Closed-form bounds for a C₁₄H₁₂ hydrocarbon with two hexagons in the Hubbard model

The molecule is C₁₄H₁₂, with the SMILES C=Cc1ccc(C=C)c2ccccc12. Its 14 carbons, numbered in that order, have one π orbital each, and the 15 bonds are 1–2–…–8, 9–10–11–12–13–14, 3–14, 6–9 and 9–14. The Hamiltonian is H = −t Σ hᵢⱼ + U Σ nᵢ↑nᵢ↓, where hᵢⱼ = Σσ (c†ᵢσ cⱼσ + h.c.) hops along a bond. Here t = 1 and U = 1, so energies are in units of t.

We bracket E₀, the lowest energy of this finite lattice model with 14 π electrons, from the bond graph and its spectrum. Working figures are rounded, while bounds come from interval arithmetic.

Bounds are rounded outwards (lower ones down, upper ones up), and working figures to the nearest. Gaps and percentages come from the printed bounds.

The graph is bipartite, with the seven atoms 1, 3, 5, 7, 9, 11 and 13 on one sublattice and seven on the other, so by Lieb's theorem the ground state has spin 0. Its adjacency matrix A has no zero eigenvalues, and the eigenvalues are ±x, where y = x² solves y⁷ − 15y⁶ + 85y⁵ − 235y⁴ + 339y³ − 253y² + 87y − 9 = 0. So x = 2.4142, 1.7321 (twice), 1 (three times) and 0.4142. Dropping the repulsion gives E₀ ≥ −2Σx ≥ −18.586.

At half filling the repulsion equals 0.5Σ(nᵢ − 1)². Give each atom all of its repulsion and half of each hop. Its d neighbours act as one orbital with hopping √d/2, so that star's lowest energy is 0.25 − √(0.0625 + d). With two of degree 1, eight of degree 2 and four of degree 3, E₀ ≥ −2×0.7808 − 8×1.1862 − 4×1.5000 = −17.0512.

Langer and Mattis's bound splits H − 3.5 by spin, into two copies of Tσ + 0.25Σsᵢ(nᵢσ − ½), where Tσ is one spin's hopping and sᵢ = 2nᵢ,−σ − 1 = ±1 is conserved. With s the diagonal matrix of those signs, each is at least −½tr√(A² + 0.0625 − 0.25(As + sA)). Changing sign on one sublattice reverses only the last term, so by concavity it can be dropped:
E₀ ≥ 3.5 − tr√(A² + 0.0625) ≈ 3.5 − 2(2.4271 + 2×1.7500 + 3×1.0308 + 0.4838) = −15.5066, and the certified bound is E₀ ≥ −15.507.

Counting closed walks avoids the eigenvalues. From tr A² = 30, Jensen's inequality gives E₀ ≥ 3.5 − 14√(15/7 + 0.0625) ≥ −17.291. The graph has 15 bonds, 20 two-bond paths, 28 three-bond paths, four three-armed stars and two 6-cycles, so tr A⁴ = 2×15 + 4×20 = 110 and tr A⁶ = 2×15 + 12×20 + 6×28 + 12×4 + 12×2 = 510. The Gauss rule with these moments of y = x² has nodes at the roots of y² − 6y + 5, 1.000 and 5.000, with weights 10.000 and 4.000. It can only overestimate √(y + 0.0625), whose fourth derivative is negative, so E₀ ≥ −15.808, which recovers 83% of the 1.784 that Jensen lost.

From above, the free determinant has double occupancy 1/4 on each atom, so E₀ ≤ 3.5 − 2Σx ≤ −15.085.

The free determinant Φ can also be mixed with Σ(nᵢ↑ − ½)(nᵢ↓ − ½)Φ. Φ's bond orders pᵢⱼ = (sign A)ᵢⱼ are 0.893 (1–2), 0.433 (2–3), 0.642 (3–4), 0.498 (3–14), 0.644 (4–5), 0.571 (9–10), 0.531 (9–14), 0.715 (10–11) and 0.611 (11–12) up to symmetry. Before rounding, they have Σp⁴ = 2.993 over all pairs and Σp³ = 4.115 over bonds. By Wick's theorem the new state has norm² v = (14 + 2×2.993)/16 = 1.249, and lies (18.585 + 2×4.115)/(4v) = 5.367 above Φ. This two-state mixture has about −15.085 + 2.6835 − √(2.6835² + v), and gives E₀ ≤ −15.308.

With the two-state mixture, −15.507 ≤ E₀ ≤ −15.308, a gap of 1.3% of that state's binding energy from separate atoms. The ground state is also a trial state at any other U′, with energy E₀ + (U′ − 1)D, where D = Σ⟨nᵢ↑nᵢ↓⟩. Langer and Mattis's bound is −16.944 at U′ = 0.5 and −13.149 at U′ = 2, so (−13.149 + 15.308)/1 ≤ D ≤ (−15.308 + 16.944)/0.5. The mean double occupancy D/14 therefore lies between 0.154 and 0.234.